19 free fermions in a floor plan of eleven rectangles

· · · A · ·
· · · B C ·
· D · E · ·
F G H I J K

The lettered columns are 2, 2, 1, 1, 1 and 1 wide, and the rows, from the top, 2, 1, 2 and 1 high. Spinless fermions fill the lowest 19 levels λₙ of the continuum −∇² in their union, which has hard walls. Bound each level and the total energy. How evenly do they spread?

Bounds are rounded outwards (lower ones down, upper ones up). Gaps and percentages come from the printed bounds.

With area 18, the Li–Yau bound on the sum is 2π×19²/18 ≥ 126.0. Cutting the region into rectangles, and freeing each side that isn't entirely wall, lowers every level. A rectangle's levels are π² times the sum of (half-waves/length)² along x and y:

piece | size | hard on | levels/π²
A | 1×2 | left, right, top | 1 + (1/4)² = 17/16; 1 + (3/4)² = 25/16; too high: 1 + (5/4)² = 41/16
B | 1×1 | left | (1/2)² + 0 = 1/4; (1/2)² + 1 = 5/4; too high: (3/2)² + 0 = 9/4
C | 1×1 | right, bottom, top | (1/2)² + 1 = 5/4; too high: (3/2)² + 1 = 13/4
D | 2×2 | left, right, top | (1/2)² + (1/4)² = 5/16; (1/2)² + (3/4)² = 13/16; 1 + (1/4)² = 17/16; 1 + (3/4)² = 25/16; too high: (1/2)² + (5/4)² = 29/16
E | 1×2 | left, right | 1 + 0 = 1; 1 + (1/2)² = 5/4; too high: 1 + 1 = 2
F | 2×1 | left, bottom, top | (1/4)² + 1 = 17/16; (3/4)² + 1 = 25/16; too high: (5/4)² + 1 = 41/16
GHI | 4×1 | bottom | 0 + (1/2)² = 1/4; (1/4)² + (1/2)² = 5/16; (1/2)² + (1/2)² = 1/2; (3/4)² + (1/2)² = 13/16; 1 + (1/2)² = 5/4; too high: (5/4)² + (1/2)² = 29/16
JK | 2×1 | right, bottom, top | (1/4)² + 1 = 17/16; (3/4)² + 1 = 25/16; too high: (5/4)² + 1 = 41/16

Hard partitions raise every level:

piece | size | levels/π²
ABE | 1×5 | 1 + (1/5)² = 26/25; 1 + (2/5)² = 29/25; 1 + (3/5)² = 34/25; 1 + (4/5)² = 41/25; 1 + 1 = 2; too high: 1 + (6/5)² = 61/25
C | 1×1 | 1 + 1 = 2; too high: 1 + 2² = 5
DG | 2×3 | (1/2)² + (1/3)² = 13/36; (1/2)² + (2/3)² = 25/36; 1 + (1/3)² = 10/9; (1/2)² + 1 = 5/4; 1 + (2/3)² = 13/9; 1 + 1 = 2; (1/2)² + (4/3)² = 73/36; too high: (3/2)² + (1/3)² = 85/36
F | 2×1 | (1/2)² + 1 = 5/4; 1 + 1 = 2; too high: (3/2)² + 1 = 13/4
HIJK | 4×1 | (1/4)² + 1 = 17/16; (1/2)² + 1 = 5/4; (3/4)² + 1 = 25/16; 1 + 1 = 2; too high: (5/4)² + 1 = 41/16

Crouzeix–Raviart levels μₙ on triangles of diameter at most h give 1/λₙ ≤ 1/μₙ + (0.1893h)² (Liu). This proves λ₂₁ ≥ 21.8, which lets the Lehmann–Goerisch method turn 20 piecewise polynomial Ritz functions into lower bounds. Level by level, there are four lower bounds and two upper ones:

n | ≥ cut | ≥ enclosing 8×6 box | ≥ Liu | ≥ Lehmann | ≤ Ritz | ≤ partitioned
1 | 2.46 | 0.42 | 3.37 | 3.4021 | 3.4022 | 3.57
2 | 2.46 | 0.89 | 6.36 | 6.4255 | 6.4256 | 6.86
3 | 3.08 | 1.25 | 7.73 | 7.9046 | 7.9048 | 10.27
4 | 3.08 | 1.66 | 7.89 | 8.0783 | 8.0785 | 10.49
5 | 4.93 | 1.71 | 9.14 | 9.3063 | 9.3065 | 10.97
6 | 8.01 | 2.48 | 10.93 | 11.0814 | 11.0815 | 11.45
7 | 8.01 | 2.62 | 11.12 | 11.2719 | 11.2720 | 12.34
8 | 9.86 | 2.74 | 11.51 | 11.6617 | 11.6618 | 12.34
9 | 10.48 | 3.08 | 11.78 | 11.9352 | 11.9353 | 12.34
10 | 10.48 | 3.56 | 12.13 | 12.2948 | 12.2949 | 13.43
11 | 10.48 | 3.85 | 12.59 | 12.7699 | 12.7700 | 14.26
12 | 10.48 | 4.12 | 13.85 | 14.0826 | 14.0828 | 15.43
13 | 12.33 | 4.54 | 15.15 | 15.4054 | 15.4059 | 16.19
14 | 12.33 | 4.93 | 15.83 | 16.0893 | 16.0898 | 19.74
15 | 12.33 | 4.95 | 15.96 | 16.2602 | 16.2611 | 19.74
16 | 12.33 | 5.00 | 16.83 | 17.1727 | 17.1732 | 19.74
17 | 15.42 | 5.77 | 18.21 | 18.5633 | 18.5647 | 19.74
18 | 15.42 | 5.82 | 19.35 | 19.7356 | 19.7397 | 19.74
19 | 15.42 | 6.32 | 19.52 | 19.9189 | 19.9223 | 20.02

Below, bracketing sums the cut and partitioned columns, and the finer Liu row and the last row sum theirs. The other rows are separate runs. Rows with a polynomial degree use Lehmann–Goerisch and Ritz, on meshes that are plain or graded towards the re-entrant corners. Liu's totals are compared with the last upper bound.

method | size | total ≥ | total ≤ | gap/upper | time
bracketing | 8 and 5 pieces | 179 | 269 | 33% | –
Liu, h = 0.56 | 350 edges | 194.2 | – | 20% | 60 ms
Liu, h = 0.14 | 6008 edges | 239.2 | – | 1.7% | 0.9 s
degree 2 | 95 functions | no bound, as Ritz value 20 is 26.17 | 268.3 | – | 10 ms
degree 3 | 238 functions | 229 | 246 | 6.9% | 40 ms
degree 3, graded | 868 functions | 236.8 | 244.2 | 3.0% | 0.1 s
degree 5, graded | 4296 functions | 243.359 | 243.373 | 0.0058% | 0.5 s

A uniform gas would have 1.06 particles per unit area. The trial determinant has these densities, uncertified and rounded one by one:

   ·    ·    · 0.91    ·    ·
   ·    ·    · 1.20 0.90    ·
   · 1.17    · 1.04    ·    ·
0.89 1.26 1.03 1.16 1.02 0.80